Smearing bounds for a quantum plasma of two species

Point charges Z fill space on a rigid background of charge density −3/(4πr_s³), with Coulomb forces, in Hartree units. We bound the ground-state energy per particle, ε, at r_s = 0.06, 0.15, 3 and 6.

Species | Fixed share | Z | Mass | Statistics
A | 0.4 | 3 | 1 | Bose
B | 0.6 | 5 | 5 | Fermi, two flavours

Bounds are rounded outwards (lower ones down, upper ones up) unless marked ≈, and each species' trial energy is rounded up. Gaps come from the printed numbers.

Following Lieb and Narnhofer, smear each charge over a radius R, with a share Q(y) of it within yR. By Newton's theorem that lowers the repulsion, and with the self-energies Z²α/R added the electrostatic energy is positive. Here α = (1 + ∫₀¹Q²/y² dy)/2. The background costs ZβR²/(2r_s³) more, with β = ∫₀¹y² dQ. The best R = r_s∛(Zα/β) bounds the potential energy by −cZ^(5/3)/r_s, where c = (3/2)∛(α²β).

(a) The density ∝ y(1 + 5y³)(1 − y³) has Q = (7/9)y⁴ + (16/9)y⁷ − (14/9)y¹⁰, so Q²/y² = (49/81)y⁶ + (224/81)y⁹ + (20/27)y¹² − (448/81)y¹⁵ + (196/81)y¹⁸. Then 2α = 1 + 7/81 + 112/405 + 20/351 − 28/81 + 196/1539 = 1484/1235, and β = 14/27 + 112/81 − 35/27 = 49/81. So ∛(α/β) = 0.9977 and c ≤ 0.9033.

(b) The density ∝ (1 + 2y²)(1 − y²)²/y² has Q = (35/24)y − (7/8)y⁵ + (5/12)y⁷, so Q²/y² = 1225/576 − (245/96)y⁴ + (175/144)y⁶ + (49/64)y⁸ − (35/48)y¹⁰ + (25/144)y¹². Then 2α = 1 + 1225/576 − 49/96 + 25/144 + 49/576 − 35/528 + 25/1872 = 3632/1287, and β = 35/72 − 5/8 + 35/108 = 5/27. So ∛(α/β) = 1.968 and c ≤ 1.0757.

(c) The density ∝ (1 + 3y²)(1 − y³) has Q = (40/47)y³ + (72/47)y⁵ − (20/47)y⁶ − (45/47)y⁸, so Q²/y² = (1600/2209)y⁴ + (5760/2209)y⁶ − (1600/2209)y⁷ + (5184/2209)y⁸ − (6480/2209)y⁹ + (400/2209)y¹⁰ − (6480/2209)y¹¹ + (1800/2209)y¹² + (2025/2209)y¹⁴. Then 2α = 1 + 320/2209 + 5760/15463 − 200/2209 + 576/2209 − 648/2209 + 400/24299 − 540/2209 + 1800/28717 + 135/2209 = 2852532/2211209, and β = 24/47 + 360/329 − 15/47 − 36/47 = 171/329. So ∛(α/β) = 1.075 and c ≤ 0.9004.

The uniform ball has α = β = 3/5 and c = 9/10, the best of these. Here ⟨Z^(5/3)⟩ = 0.4 × 6.2403 + 0.6 × 14.620 = 11.268, which one radius for all would raise to ∛(⟨Z²⟩²⟨Z⟩) = ∛(18.6² × 4.2) = 11.326. Ideal Fermi seas bound the kinetic energy by (0.6 × 0.060391)/r_s² ≈ 0.036235/r_s². From above, fermions take the best of a Fermi sea, a polarized one and a polarized determinant of Gaussians on a bcc lattice while bosons take a Bogoliubov state or a bcc crystal of Gaussians. The species are either mixed but independent, or apart in neutral domains, and the table has each one's energy per particle.

r_s | 0.06 | 0.15 | 3 | 6
ε ≥, uniform balls of one radius | −159.9 | −66.35 | −3.394 | −1.698
ε ≥, (a) | −159.6 | −66.25 | −3.389 | −1.696
ε ≥, (b) | −192.0 | −79.20 | −4.037 | −2.020
ε ≥, (c) | −159.1 | −66.03 | −3.378 | −1.690
ε ≥, uniform balls with R ∝ ∛Z | −159.0 | −66.00 | −3.377 | −1.690
A mixed | −20.4 (Bogoliubov) | −8.88 (Bogoliubov) | −0.959 (crystal) | −0.519 (crystal)
B mixed | −109.3 (crystal) | −56.20 (crystal) | −3.658 (crystal) | −1.865 (crystal)
ε ≤, mixed | −73.7 | −37.27 | −2.578 | −1.326
A apart | −29.6 (Bogoliubov) | −13.06 (Bogoliubov) | −1.363 (crystal) | −0.754 (crystal)
B apart | −116.6 (crystal) | −61.53 (crystal) | −4.076 (crystal) | −2.080 (crystal)
ε ≤, apart | −81.8 | −42.14 | −2.990 | −1.549
best gap/(0.9⟨Z^(5/3)⟩/r_s) | 46% | 35% | 11% | 8.3%